Weighted clusters for the spin-1/2 Heisenberg model on the ruby lattice with centred triangles, J = (1, 1, 1)

Spins 1/2 sit on the infinite ruby lattice with centred triangles. Its 2D cell has eight sites (A1 to A6, B1, B2), and A6(0,1) is A6 shifted by (0,1) cells. Each cell's 18 bonds form three symmetry classes:
class 1, J₁ = 1: A1–A2, A1–A5, A2–A5, A3–A4, A3–A6, A4–A6 (making triangles)
class 2, J₂ = 1: A1–A3, A1–A6(0,1), A2–A3(1,0), A2–A4(0,1), A4–A5, A5–A6(1,0) (making hexagons)
class 3, J₃ = 1: A1–B2, A2–B2, A3–B1, A4–B1, A5–B2, A6–B1 (spokes, making three-arm stars)
H = Σ J Sᵢ·Sⱼ counts each bond once, with ħ = 1. Bound the ground-state energy per site, e.

Bounds are rounded outwards (lower ones down, upper ones up). Unless stated otherwise, gaps and percentages come from the printed numbers.

Let c₁, c₂, c₃ be the means of ⟨S·S⟩ over each class. Then e = 0.75 c₁ + 0.75 c₂ + 0.75 c₃. Adding angular momenta shows c₁ + 2c₂ + c₃ ≥ −3/2 on a four-arm star (A1, A2, A3, B2, A6(0,1)), 2c₁ + 2c₂ + c₃ ≥ −7/4 on a five-arm star (A1, A2, A3, A5, B2, A6(0,1)) and c₁ + 2c₃ ≥ −3/4 on a triangle (A1, A5, B2). Multiplying by 0.1875, 0.1875 and 0.1875 and summing gives e ≥ −0.7500.

Any state bounds e from above. These repeat a unit along the given cell vectors, perhaps with commuting or disjoint gates on top, so that interval arithmetic can evaluate them on the infinite lattice.
optimized unit | repeated by | e ≤
16 unentangled spins | (1,0) (1,−2) | −0.3125 + 10⁻⁶
16 spins with 36 commuting gates exp(−iθSᶻSᶻ), one a bond, in local axes | (1,0) (1,−2) | −0.4670
one 16-site cluster | (1,0) (1,−2) | −0.4569
one 16-site cluster joined by three 4-site gates | (1,0) (1,−2) | −0.4918

For Anderson's cluster bound, spread one cell's total couplings, 6 for c₁, 6 for c₂ and 6 for c₃, over the matching terms in a cluster, to make an operator W. Averaged over its symmetry copies, ⟨W⟩ = 8e in the ground state, so e ≥ λ/8 for its lowest eigenvalue λ. The weights can be tuned, and other terms added with weights that cancel over equivalent places, since neither changes that average. These are six of 49 clusters tried with tuned weights, each the best trade-off of bound and simplicity in its size range, except II, picked as a weaker contrast:
I, a triangle with four of its five neighbours: A1, A5, B2, A3, A4, A6(1,0), A6(0,1)
II, a square with four of its eight neighbours: A1, A3, A4, A5, B1, B2, A2, A6
III, B1 with its three neighbours and five further sites: B1, A3, A4, A6, A1(0,−1), A2(0,−1), B2(0,−1), A5, A5(−1,0)
IV, B1 with its three neighbours and six further sites: B1, A3, A4, A6, A1, A5, A1(0,−1), A2(−1,0), A2(0,−1), A5(−1,0)
V, B1 with its three neighbours and nine further sites: B1, A3, A4, A6, A1, A5, A1(0,−1), A2(−1,0), A2(0,−1), A5(−1,0), B2, B2(−1,0), B2(0,−1)
VI, a square with its eight neighbours and four further sites: A1, A3, A4, A5, B1, B2, A2, A6, A2(−1,0), A2(0,−1), A6(1,0), A6(0,1), A1(0,−1), A3(1,0), A4(0,1), A5(−1,0)

The table has certified lower bounds on e, with the number of free weights in brackets. The gap is from a row's best bound to the best trial state's energy, relative to that energy's magnitude, 0.4918.
cluster | sites | bonds by class | equal weights | tuned weights | added pair terms | added four-site terms | gap | seconds
I | 7 | 2+4+2 | −0.7801 | −0.6845 (2) | −0.6844 (3) | −0.6844 (4) | 39% | <0.1
II | 8 | 6+2+6 | −0.7683 | −0.6952 (2) | none free | −0.6952 (3) | 41% | 0.2
III | 9 | 4+4+5 | −0.6202 | −0.5652 (5) | −0.5626 (9) | −0.5570 (37) | 13% | 0.4
IV | 10 | 6+6+3 | −0.6748 | −0.5555 (1) | none free | none free | 13% | 0.2
V | 13 | 6+6+9 | −0.5990 | −0.5534 (2) | −0.5533 (3) | −0.5529 (11) | 12% | 2
VI | 16 | 10+10+6 | −0.6570 | −0.5445 (5) | −0.5416 (15) | not run | 10% | 20
On VI, tuned weights close 68% of the gap from −0.6570 and added pair terms 1.8%. The 7 sites of I beat the 8 of II by 0.0108.

Number the sites of VI from 1 to 16. Each row's terms share its weight evenly.
for | terms | equal weight | mean in a ground state of that W | tuned weight
c₁ | 1–4, 2–3 | 1.2 | 0.206 | 2.2
c₁ | 1–7, 2–8, 3–8, 4–7 | 2.4 | −0.267 | 3.7
c₁ | 9–16, 10–13, 11–14, 12–15 | 2.4 | −0.553 | 0.1
c₂ | 1–2, 3–4 | 1.2 | −0.192 | 2.4
c₂ | 1–12, 2–9, 3–10, 4–11 | 2.4 | −0.339 | 2.1
c₂ | 7–14, 7–15, 8–13, 8–16 | 2.4 | −0.393 | 1.5
c₃ | 1–6, 2–5, 3–5, 4–6 | 4 | −0.464 | 4.2
c₃ | 5–8, 6–7 | 2 | 0.154 | 1.8
Equal weights let c₁ be −0.553 on 9–16 but 0.206 on the equivalent 1–4. Tuning gives these two terms the weights 0.025 and 1.1, and both means become −0.112 in a mixture of the tuned W's lowest states. For total Sᶻ = 0, 1, 2, 3, 4, W's lowest levels are −4.3569, −4.3376, −4.3235, −4.1731, −3.9368, and no other sector goes below the least of them. With these rounded weights, interval Cholesky factorization proves W ≥ −4.3570, so e ≥ −0.5447. The table's −0.5445 comes from a separate certificate, with the weights tuned to seven decimals.

That optimum still tells apart operators that the lattice makes equivalent. Added terms equalize the sets (a), (b) and (c) in turn, each the best of up to four tried, using four of the ten further free weights.
set | added terms | mean just before its turn | weight
(a) | S·S on 1–9, 2–12, 3–11, 4–10 | 0.226 | −0.37
(a) | S·S on 13–16, 14–15 | 0.249 | 0.37
(b) | S·S on 1–10, 2–11, 3–12, 4–9 | −0.041 | 0.28
(b) | S·S on 1–16, 2–15, 3–14, 4–13 | −0.057 | −0.12
(b) | S·S on 9–13, 10–16, 11–15, 12–14 | −0.084 | −0.16
(c) | S·S on 1–13, 2–14, 3–15, 4–16 | −0.037 | 0.13
(c) | S·S on 9–10, 11–12 | −0.083 | −0.13
The eight earlier weights are now 2.05, 3.83, 0.12, 2.3, 2.07, 1.63, 4.18, 1.82. With this rounding, W ≥ −4.3430, so e ≥ −0.5429, a gain of 0.0018. With unrounded weights, the three steps bring 59%, 18% and 23% of the gain. The table's −0.5416 comes from a separate certificate, with all 15 free weights tuned to seven decimals.

The best lower bound is the table's entry for VI with added pair terms, whose certificate isn't printed. So −0.5416 ≤ e ≤ −0.4918, which is 0.1793 to 0.2291 below the unentangled state's −0.3125. Diagonalizing 16 sites with periods (1,0) (1,−2) gives an uncertified −0.5206.
uncertified mean | optimum of cluster VI | best trial state | difference × coefficient in e
c₁ | −0.1075 | −0.1332 | −0.0193
c₂ | −0.3987 | −0.3234 | 0.0565
c₃ | −0.2160 | −0.1992 | 0.0126
The last column adds up to 0.0498, which is cluster VI's gap.

Retuning cluster V, without added terms, at other values of J₃ gives these bounds, beside its uncertified means:
J₃ | e ≥ | c₁ | c₂ | c₃
0.25 | −0.4758 | −0.18 | −0.44 | −0.06
0.5 | −0.4925 | −0.17 | −0.43 | −0.12
0.75 | −0.5189 | −0.16 | −0.41 | −0.16
1.25 | −0.5957 | −0.10 | −0.39 | −0.24
1.5 | −0.6445 | −0.06 | −0.39 | −0.28
2 | −0.7572 | 0.02 | −0.39 | −0.32
Used as a trial state at another J₃, the original ground state has energy e + (0.75 c₃)(J₃ − 1), which can't be below that row's bound. Since e ≤ −0.4918, J₃ = 2 gives c₃ ≥ (−0.7572 + 0.4918)/0.75 ≥ −0.354 and J₃ = 0.25 gives c₃ ≤ (−0.4758 + 0.4918)/(−0.5625) ≤ −0.028.